Ground-state phase diagram of the Ising model on the rectangular lattice

The infinite rectangular lattice consists of the integer points (x, y), with metric R² = x² + 2y². Each site has a spin σ = ±1, and H = Σ J σᵢσⱼ, counting each pair once, with couplings labelled by symmetry class.

class | R² | example | pairs per site
1 | 1 | (0,0) to (1,0) | 1
2 | 2 | (0,0) to (0,1) | 1
7 | 9 | (0,0) to (1,2) | 2
7′ | 9 | (0,0) to (3,0) | 1

Bound the ground-state energy per site, E₀, for all real J₁, J₂, J₇ and J₇′.

With spatial averages C = ⟨σᵢσⱼ⟩, the energy per site is E = J₁C₁ + J₂C₂ + 2J₇C₇ + J₇′C₇′. An inequality that holds in every state of a small cluster can be averaged over all the cluster's symmetry images. That makes it a linear constraint on these moments in any configuration, periodic or not. Below, a, b, c, … are the values on a cluster's sites, in order, and brackets give the classes of their pairs.

On the straight row a (2,0), b (1,0), c (0,0), d (−1,0) [ab, bc, cd in class 1; da in 7′], one of a = b, b = c, c = d, d ≠ a must fail. Their failure rates obey 3(1 − C₁)/2 + (1 + C₇′)/2 ≥ 1, or L₁ = 2 − 3C₁ + C₇′ ≥ 0.
On the 4-site cluster a (1,0), b (0,0), c (0,1), d (0,2) [ab in 1; bc, cd in 2; da in 7], one of a = b, b = c, c = d, d ≠ a must fail. Their failure rates obey (1 − C₁)/2 + 2(1 − C₂)/2 + (1 + C₇)/2 ≥ 1, or L₂ = 2 − C₁ − 2C₂ + C₇ ≥ 0.
On a (−1,0), b (0,0), c (1,2), d (2,0) [ab in 1; bc, cd in 7; da in 7′], one of a = b, b = c, c = d, d ≠ a must fail. Their failure rates obey (1 − C₁)/2 + 2(1 − C₇)/2 + (1 + C₇′)/2 ≥ 1, or L₃ = 2 − C₁ − 2C₇ + C₇′ ≥ 0.
On a (0,0), b (−1,0), c (2,0), d (1,2) [ab in 1; cd, da in 7; bc in 7′], one of a = b, b ≠ c, c ≠ d, d ≠ a must fail. Their failure rates obey (1 − C₁)/2 + (1 + C₇′)/2 + 2(1 + C₇)/2 ≥ 1, or L₄ = 2 − C₁ + 2C₇ + C₇′ ≥ 0.
On the parallelogram a (1,0), b (0,0), c (0,−1), d (1,1) [ab in 1; bc, da in 2; cd in 7], one of a = b, b ≠ c, c ≠ d, d ≠ a must fail. Their failure rates obey (1 − C₁)/2 + 2(1 + C₂)/2 + (1 + C₇)/2 ≥ 1, or L₅ = 2 − C₁ + 2C₂ + C₇ ≥ 0.
On the parallelogram a (1,0), b (1,1), c (0,−1), d (0,0) [da in 1; ab, cd in 2; bc in 7], one of a = b, b = c, c = d, d ≠ a must fail. Their failure rates obey 2(1 − C₂)/2 + (1 − C₇)/2 + (1 + C₁)/2 ≥ 1, or L₆ = 2 + C₁ − 2C₂ − C₇ ≥ 0.
On a (−1,0), b (2,0), c (1,2), d (0,0) [da in 1; bc, cd in 7; ab in 7′], one of a = b, b = c, c = d, d ≠ a must fail. Their failure rates obey (1 − C₇′)/2 + 2(1 − C₇)/2 + (1 + C₁)/2 ≥ 1, or L₇ = 2 + C₁ − 2C₇ − C₇′ ≥ 0.
On a (2,0), b (−1,0), c (0,0), d (1,2) [bc in 1; cd, da in 7; ab in 7′], one of a = b, b ≠ c, c ≠ d, d ≠ a must fail. Their failure rates obey (1 − C₇′)/2 + (1 + C₁)/2 + 2(1 + C₇)/2 ≥ 1, or L₈ = 2 + C₁ + 2C₇ − C₇′ ≥ 0.
On a (1,0), b (0,2), c (0,1), d (0,0) [da in 1; bc, cd in 2; ab in 7], one of a = b, b ≠ c, c ≠ d, d ≠ a must fail. Their failure rates obey (1 − C₇)/2 + 2(1 + C₂)/2 + (1 + C₁)/2 ≥ 1, or L₉ = 2 + C₁ + 2C₂ − C₇ ≥ 0.
On the straight row a (2,0), b (−1,0), c (0,0), d (1,0) [bc, cd, da in 1; ab in 7′], one of a = b, b ≠ c, c ≠ d, d ≠ a must fail. Their failure rates obey (1 − C₇′)/2 + 3(1 + C₁)/2 ≥ 1, or L₁₀ = 2 + 3C₁ − C₇′ ≥ 0.
On a (−1,0), b (0,0), c (1,0), d (2,0), e (0,1), f (1,1), g (0,2), k (1,2), add these lines, whose means follow the arrows:
  −(ab + bc + cd + gk) → −4C₁
  −(be + cf + eg + fk) → −4C₂
  ag + bk + cg + dk → 4C₇
  2ad → 2C₇′
Over 2⁸ states the least sum is −6, so L₁₁ = 3 − 2C₁ − 2C₂ + 2C₇ + C₇′ ≥ 0.
On the sites of L₁₁, add:
  −(ab + bc + cd + gk) → −4C₁
  be + cf + eg + fk → 4C₂
  ag + bk + cg + dk → 4C₇
  2ad → 2C₇′
Over 2⁸ states the least sum is −6, so L₁₂ = 3 − 2C₁ + 2C₂ + 2C₇ + C₇′ ≥ 0.
On the sites of L₁₁, add:
  ab + bc + cd + gk → 4C₁
  −(be + cf + eg + fk) → −4C₂
  −(ag + bk + cg + dk) → −4C₇
  −2ad → −2C₇′
Over 2⁸ states the least sum is −6, so L₁₃ = 3 + 2C₁ − 2C₂ − 2C₇ − C₇′ ≥ 0.
On the sites of L₁₁, add:
  ab + bc + cd + gk → 4C₁
  be + cf + eg + fk → 4C₂
  −(ag + bk + cg + dk) → −4C₇
  −2ad → −2C₇′
Over 2⁸ states the least sum is −6, so L₁₄ = 3 + 2C₁ + 2C₂ − 2C₇ − C₇′ ≥ 0.

These, with the obvious 1 + C₇′ ≥ 0 and 1 − C₇′ ≥ 0, enclose a polytope with 14 vertices. As E is linear, its least value at a vertex bounds E₀ from below.

vertex | k with Lₖ = 0 | C₁ | C₂ | C₇ | C₇′ | E
I | 1, 2, 3, 6, 7, 13 | 1 | 1 | 1 | 1 | J₁ + J₂ + 2J₇ + J₇′
II | 1, 3, 5, 7, 9, 14 | 1 | −1 | 1 | 1 | J₁ − J₂ + 2J₇ + J₇′
III | 2, 4, 6, 8, 10, 11 | −1 | 1 | −1 | −1 | J₂ − J₁ − 2J₇ − J₇′
IV | 4, 5, 8, 9, 10, 12 | −1 | −1 | −1 | −1 | −J₁ − J₂ − 2J₇ − J₇′
V | 2, 6, 8, 10, 13 | −1/3 | 1 | −1/3 | 1 | (3J₂ + 3J₇′ − J₁ − 2J₇)/3
VI | 7, 10, 14 | −1/3 | −1/3 | 1/3 | 1 | (2J₇ + 3J₇′ − J₁ − J₂)/3
VII | 1, 2, 4, 5, 8, 11, 12 | 1 | 0 | −1 | 1 | J₁ − 2J₇ + J₇′
VIII | 3, 6, 7, 9, 10, 13, 14 | −1 | 0 | 1 | −1 | 2J₇ − J₁ − J₇′
IX | 1, 2, 3, 6, 11 | 1/3 | 1 | 1/3 | −1 | (J₁ + 3J₂ + 2J₇ − 3J₇′)/3
X | 1, 4, 11 | 1/3 | 1/3 | −1/3 | −1 | (J₁ + J₂ − 2J₇ − 3J₇′)/3
XI | 1, 4, 12 | 1/3 | −1/3 | −1/3 | −1 | (J₁ − J₂ − 2J₇ − 3J₇′)/3
XII | 1, 3, 5, 9, 12 | 1/3 | −1 | 1/3 | −1 | (J₁ − 3J₂ + 2J₇ − 3J₇′)/3
XIII | 7, 10, 13 | −1/3 | 1/3 | 1/3 | 1 | (J₂ + 2J₇ + 3J₇′ − J₁)/3
XIV | 5, 8, 9, 10, 14 | −1/3 | −1 | −1/3 | 1 | (3J₇′ − J₁ − 3J₂ − 2J₇)/3

Periodic structures realize these:
I: σ = +1 everywhere.
II: σ = −1 only where y ≡ 0 mod 2 (2-site cell).
III: σ = −1 only where x ≡ 0 mod 2 (2-site cell).
IV: σ = −1 only where x + y ≡ 0 mod 2 (2-site cell).
V: σ = −1 only where x ≡ 0 mod 3 (3-site cell).
VI: σ = +1 only where x − y ≡ 0 mod 3 (3-site cell).
VII: σ = −1 only where y ≡ 0, 1 mod 4 (4-site cell).
VIII: σ = −1 only where 2x + y ≡ 0, 1 mod 4 (4-site cell).
IX: σ = −1 only where x ≡ 0, 1, 2 mod 6 (6-site cell).
X: σ = −1 only where x − y ≡ 0, 1, 2 mod 6 (6-site cell).
XI: σ = −1 only where x − 2y ≡ 0, 1, 2 mod 6 (6-site cell).
XII: σ = −1 only where x + 3y ≡ 0, 1, 2 mod 6 (6-site cell).
XIII: σ = −1 only where 2x − y ≡ 0, 1, 2 mod 6 (6-site cell).
XIV: σ = −1 only where 2x + 3y ≡ 0, 1, 2 mod 6 (6-site cell).

As all 14 are realized, the bound is always exact. A realized vertex is a ground state wherever no adjacent vertex (in brackets) is lower, for example:
XII: J₁ + 2J₇ + 3J₇′ ≥ 0 (II), J₁ + 2J₇ ≤ 0 (IV), 2J₁ + 3J₂ + 6J₇′ ≥ 8J₇ (VII), 3J₂ + 4J₇ ≥ 4J₁ (VIII), J₂ ≥ 0 (IX), J₂ ≥ 2J₇ (XI).
XIII: 2J₁ + J₂ + 2J₇ ≥ 0 (I), J₂ ≥ 2J₇ (V), J₂ ≤ 0 (VI), 4J₇ ≥ 2J₁ + J₂ + 6J₇′ (VIII).
XIV: J₁ + 2J₇ ≥ 0 (II), J₁ + 2J₇ + 3J₇′ ≤ 0 (IV), J₂ ≥ 0 (V), J₂ + 2J₇ ≥ 0 (VI), 4J₁ + 3J₂ ≥ 4J₇ (VII), 3J₂ + 8J₇ ≥ 2J₁ + 6J₇′ (VIII).

The last table starts from the box in which each moment has its own range, and admits the Lₖ by cluster size. It counts the region's vertices and those that a structure realizes. The searches whose results were kept took 0.3 s, with candidate clusters and inequalities already listed.

inequalities | vertices | realized | relative volume
none | 16 | 4 | 2.66
up to 4 sites | 14 | 10 | 1.02
up to 8 sites | 14 | 14 | 1.00